Lehmann's bounds on four ¹A₁ levels of BeH₃⁵⁺ (regular tetrahedron, R = 2.5 bohr)

Two electrons move in the continuum around fixed nuclei: Be, H(1), H(2) and H(3) form a regular tetrahedron of edge R, where R = 2.5. In atomic units Ĥ = h₁ + h₂ + 1/r₁₂, with h = −∇²/2 − 4/r_Be − 1/r_H(1) − 1/r_H(2) − 1/r_H(3). Energies omit the nuclear repulsion, 3·1/2.5 + 3·4/2.5 = 6. The point group is C3v, with Be at (0, 0, 0.87), H(1) at (1.44, 0, −1.17), H(2) at (−0.72, 1.25, −1.17) and H(3) at (−0.72, −1.25, −1.17). In the sector ¹A₁ (totally symmetric), the levels are E₀ ≤ E₁ ≤ …, with each multiplet counted once. Enclose the lowest few together.

Energy bounds are rounded outwards (lower ones and ρ down, upper ones up), and certified gaps are rounded up. Heights above E₀ and their percentages come from the printed bounds.

The states of h below −1.17 are counted by the eigenvalues above 1 of its Birman–Schwinger kernel. Expanding that in 2024 Sturmians, with a bound on the rest, shows that eigenvalue number 28 is at most 0.964, so there are only 27: 10×a₁ + 8×e + a₂. Gaussian orbitals |i⟩ approximate those, and 2×e + 3×a₁ more allow for correlation. Bounds on their residuals prove h ≥ Σ eᵢ|i⟩⟨i| − 1.17(1 − P), where P projects on all 34. These are the main ones used below, with their radius about the centre of charge, their mean inverse distance from each kind of centre (which shows where they sit) and their e:

orbital | √⟨r²⟩ | ⟨1/r_Be⟩ | ⟨1/r_H(1)⟩ | e
1a₁ | 0.970 | 4.00 | 0.40 | −9.203
2a₁ | 1.30 | 0.86 | 0.59 | −3.625
3a₁ | 1.97 | 1.04 | 0.33 | −2.961
4a₁ | 1.9 | 0.69 | 0.62 | −2.616
5a₁ | 2.5 | 0.50 | 0.43 | −1.995
6a₁ | 3.0 | 0.40 | 0.44 | −1.619
7a₁ | 3.5 | 0.50 | 0.25 | −1.576

Without repulsion a configuration has its bare energy, the sum of its e. A state with an electron outside P is only known to lie above −9.203 − 1.17 = −10.373, a ceiling on every bound from these orbitals. Bazley's projection restores part of the repulsion: by Cauchy–Schwarz, 1/r₁₂ is at least the operator that is (Q r₁₂ Q)⁻¹ on a set Q of configurations and 0 elsewhere, so that replacement lowers every level.

Alone in Q, a configuration is lifted by 1/⟨r₁₂⟩, which is less than its true ⟨1/r₁₂⟩, while the others stay at their bare energies. The lowest few are:

sector | configuration | bare | ⟨r₁₂⟩ | bare + 1/⟨r₁₂⟩ | ⟨1/r₁₂⟩
¹A₁ | (1a₁)² | −9.203 − 9.203 = −18.406 | 0.5471 | −16.58 | 2.50
¹A₁ | 1a₁ 2a₁ | −9.203 − 3.625 = −12.828 | 1.603 | −12.20 | 0.848
¹A₁ | 1a₁ 3a₁ | −9.203 − 2.961 = −12.164 | 1.362 | −11.43 | 1.02
¹A₁ | 1a₁ 4a₁ | −9.203 − 2.616 = −11.819 | 2.253 | −11.38 | 0.677
¹A₁ | 1a₁ 5a₁ | −9.203 − 1.995 = −11.198 | 2.487 | −10.80 | 0.495
¹A₁ | 1a₁ 6a₁ | −9.203 − 1.619 = −10.822 | 3.370 | −10.53 | 0.405
¹A₁ | 1a₁ 7a₁ | −9.203 − 1.576 = −10.779 | 2.856 | −10.43 | 0.489

That projection supplies a ρ ≤ Eₙ. Take the lowest n Ritz functions ψ of K correlated Gaussians, with upper bounds λ and residuals r = (Ĥ − λ)ψ. If their matrix of (Ĥ − x)(Ĥ − ρ) has k negative eigenvalues, then at least k levels lie between x and ρ, so Eₙ₋ₖ > x. That is Lehmann's bound. Even with half its kinetic energy, h is certified to stay above −19.7. So with T the electrons' kinetic energy and any s > 0, Ĥ + c ≥ (T + s)/2 for c = 39.4 + s/2. Dividing the product by Ĥ + c gives a weighted bound, in which (ρ + c)μ takes the place of ‖r‖² when x is near λ, for a certified μ ≥ 2⟨r|(T + s)⁻¹|r⟩. For comparison, "one by one" estimates the gap from applying that to single functions from the top down, each taking as its ρ the better of the result for the level above and Bazley's bound on it.

¹A₁ has 13·14/2 (a₁⊗a₁) + 10·11/2 (e⊗e) + 1·2/2 (a₂⊗a₂) = 147 configurations. With Q made from the lowest orbitals:

orbitals | size of Q | E₀ ≥ | E₁ ≥ | E₂ ≥ | E₃ ≥ | E₄ ≥
1 | 1 | −16.579 | −12.828 | −12.164 | −11.819 | −11.198
2 | 3 | −16.561 | −12.194 | −12.164 | −11.819 | −11.198
4 | 4 | −16.558 | −12.192 | −12.164 | −11.819 | −11.198
5 | 7 | −16.531 | −12.190 | −11.819 | −11.402 | −11.198
8 | 13 | −16.515 | −12.162 | −11.406 | −11.273 | −11.198
13 | 25 | −16.509 | −12.156 | −11.403 | −11.272 | −10.822
19 | 49 | −16.499 | −12.154 | −11.380 | −11.251 | −10.779
27 | 92 | −16.494 | −12.151 | −11.377 | −11.242 | −10.766
30 | 112 | −16.462 | −12.140 | −11.373 | −11.195 | −10.765
34 | 147 | −16.283 | −12.126 | −11.314 | −11.186 | −10.752

Take n = 4, ρ = −10.752, s = 10 and c = 44.4. In brackets is each Ritz value's gap to its weighted lower bound, with both rounded outwards:

K | λ₀ | λ₁ | λ₂ | λ₃ | seconds
4 | −14.708 (no bound) | −10.788 (no bound) | −9.910 (no bound) | −9.743 (no bound) | 0.3
8 | −15.757 (26.959) | −11.804 (23.618) | −10.962 (12.186) | −10.780 (8.592) | 0.6
16 | −16.020 (7.866) | −12.013 (5.175) | −11.215 (5.199) | −11.022 (3.722) | 1.3
32 | −16.052 (0.128) | −12.091 (1.683) | −11.258 (1.400) | −11.122 (1.407) | 3.8
64 | −16.058 (0.018) | −12.102 (0.092) | −11.269 (0.299) | −11.142 (0.323) | 14
128 | −16.0596 (0.0017) | −12.1035 (0.0096) | −11.270 (0.026) | −11.144 (0.053) | 57

At K = 128, the certified gaps compare with the estimates from the matrix's diagonal alone:

level | ‖r‖²/(ρ − λ) | unweighted gap | μ(ρ + c)/(ρ − λ) | weighted gap | one by one
E₀ | 5.83/5.3076 ≈ 1.1 | 11 | 0.000259·33.648/5.3076 ≈ 0.0016 | 0.0017 | 0.0021
E₁ | 5.73/1.3515 ≈ 4.2 | 11 | 0.000382·33.648/1.3515 ≈ 0.0095 | 0.0096 | 0.016
E₂ | 5.79/0.518 ≈ 11 | 5.9 | 0.000375·33.648/0.518 ≈ 0.024 | 0.026 | 0.15
E₃ | 6.06/0.392 ≈ 15 | 5.2 | 0.000606·33.648/0.392 ≈ 0.052 | 0.053 | 0.052

Unweighted, λ − ‖r‖²/(ρ − λ) is lower for the top function (about −26.14) than for the first (−17.16), and counting down from ρ gives the lowest bound to E₀.

level | leading configurations (uncertified) | best enclosure | height above E₀
E₀ | (1a₁)² 98% | [−16.0613, −16.0596] | —
E₁ | 1a₁ 2a₁ 89%, 1a₁ 4a₁ 9% | [−12.1131, −12.1035] | [3.9465, 3.9578] (±0.14%)
E₂ | 1a₁ 3a₁ 85%, 1a₁ 7a₁ 5% | [−11.296, −11.270] | [4.7636, 4.7913] (±0.29%)
E₃ | 1a₁ 4a₁ 78%, 1a₁ 2a₁ 7% | [−11.186, −11.144] (Bazley's) | [4.8736, 4.9173] (±0.45%)